Hydrogen in a spherical cavity with a harmonic potential and a Robin wall: Temple and Lehmann bounds

In atomic units, H = −½∇² − 1/r + 0.03125r² acts in the 3D continuum region r < 2, with ∂ψ/∂r = −0.25ψ at r = 2. Enclose E, the lowest level with ℓ = 1. Levels are counted within that sector.

Bounds, including intermediate ones, are rounded outwards (lower ones down, upper ones up). Gaps and percentages come from the printed numbers.

If E < ρ ≤ E₂, the second level, then (H − E)(H − ρ) ≥ 0. That gives Temple's E ≥ ⟨H⟩ − variance/(ρ − ⟨H⟩) whenever ⟨H⟩ < ρ. A polynomial with one node whose local energy Hψ/ψ is proved to exceed 3.51 shows that E₂ does too. Rounding down, take ρ = 3.5.

Put r = 2x and write the radial function as r f(x). On 0 < x < 1,
  Hf = [−x f″ − 4f′ − (4 − x³)f]/(8x).
The measure is x⁴ dx, and f needs f′(1) = −(3/2)f(1). The first three basis functions are
  f₁ = 5 − 3x,  Hf₁ = −1/x + 3/2 + (5/8)x² − (3/8)x³
  f₂ = 7x − 5x²,  Hf₂ = −(7/2)/x + 11/4 + (5/2)x + (7/8)x³ − (5/8)x⁴
  f₃ = 9x² − 7x³,  Hf₃ = −45/4 + (45/4)x + (7/2)x² + (9/8)x⁴ − (7/8)x⁵
i, j | ⟨fᵢ, fⱼ⟩ | ⟨fᵢ, Hfⱼ⟩ | ⟨Hfᵢ, Hfⱼ⟩
1, 1 | 9/7 | 227/1120 | 34/495
1, 2 | 191/168 | 4181/20160 | 8341/49280
2, 2 | 37/36 | 15959/55440 | 520327/960960
1, 3 | 85/84 | 1261/6160 | 1342193/5765760
2, 3 | 67/72 | 9187/27720 | 4528703/5765760
3, 3 | 47/55 | 33219/80080 | 3664747/2882880

Alone, f₁ has ⟨H⟩ = 227/1440 ≈ 0.15764 and variance 0.02857. Subtracting 0.02857/3.342 ≈ 0.00855 gives E ≥ 0.14909.
The 2×2 secular equation ε² − 3.70021ε + 0.530966 ≈ 0 has roots 0.14954 and 3.5507 (rounded up), so E ≤ 0.14954. Lehmann's vector, which maximizes the Temple bound, is near
  f = 4f₁ − f₂ = 20 − 19x + 5x²,
  Hf = −(1/2)/x + 13/4 − (5/2)x + (5/2)x² − (19/8)x³ + (5/8)x⁴,
with ⟨H⟩ = 103761/693220 ≈ 0.1496798 and variance 5.005e-4. Subtracting 5.005e-4/3.350 ≈ 0.0001494 gives E ≥ 0.149530.
The 3×3 secular equation ε³ − 13.509914ε² + 36.741096ε − 5.1953502 ≈ 0 has roots 0.14954, 3.5367 and 9.8238 (rounded up), so E ≤ 0.14954. Lehmann's vector is near
  f = 73f₁ − 21f₂ + f₃ = 365 − 366x + 114x² − 7x³,
  Hf = (1/2)/x + 81/2 − (165/4)x + (393/8)x² − (183/4)x³ + (57/4)x⁴ − (7/8)x⁵,
with ⟨H⟩ ≈ 0.1495560 and variance 6.990e-5. Subtracting 6.990e-5/3.350 ≈ 0.0000209 gives E ≥ 0.1495351.

More polynomials close the gap, which is given relative to Δ = E₂ − E ≈ 3.36:
functions | Ritz upper | Temple with Ritz's vector | Lehmann lower | gap/Δ | seconds
1 | 0.1577 | 0.1490 | 0.1490 | 0.0026 | 0.002
2 | 0.1495394 | 0.1495250 | 0.1495308 | 2.6e-6 | 0.002
3 | 0.14953555 | 0.14953372 | 0.14953514 | 1.2e-7 | 0.004
4 | 0.1495352676 | 0.1495352642 | 0.1495352647 | 8.6e-10 | 0.006

At ρ = 3.5, raising the lower bound from 0.14953514 to 0.1495352647 closes 30% of the 3-function gap.

The sector's lowest level of H + gr² is concave in g, with slope ⟨r²⟩. Local-energy bounds put it above 0.174180 at g = 0.01, above 0.124838 at g = −0.01 and below 0.149536 at g = 0. The two chords give 2.4644 ≤ ⟨r²⟩ ≤ 2.4698.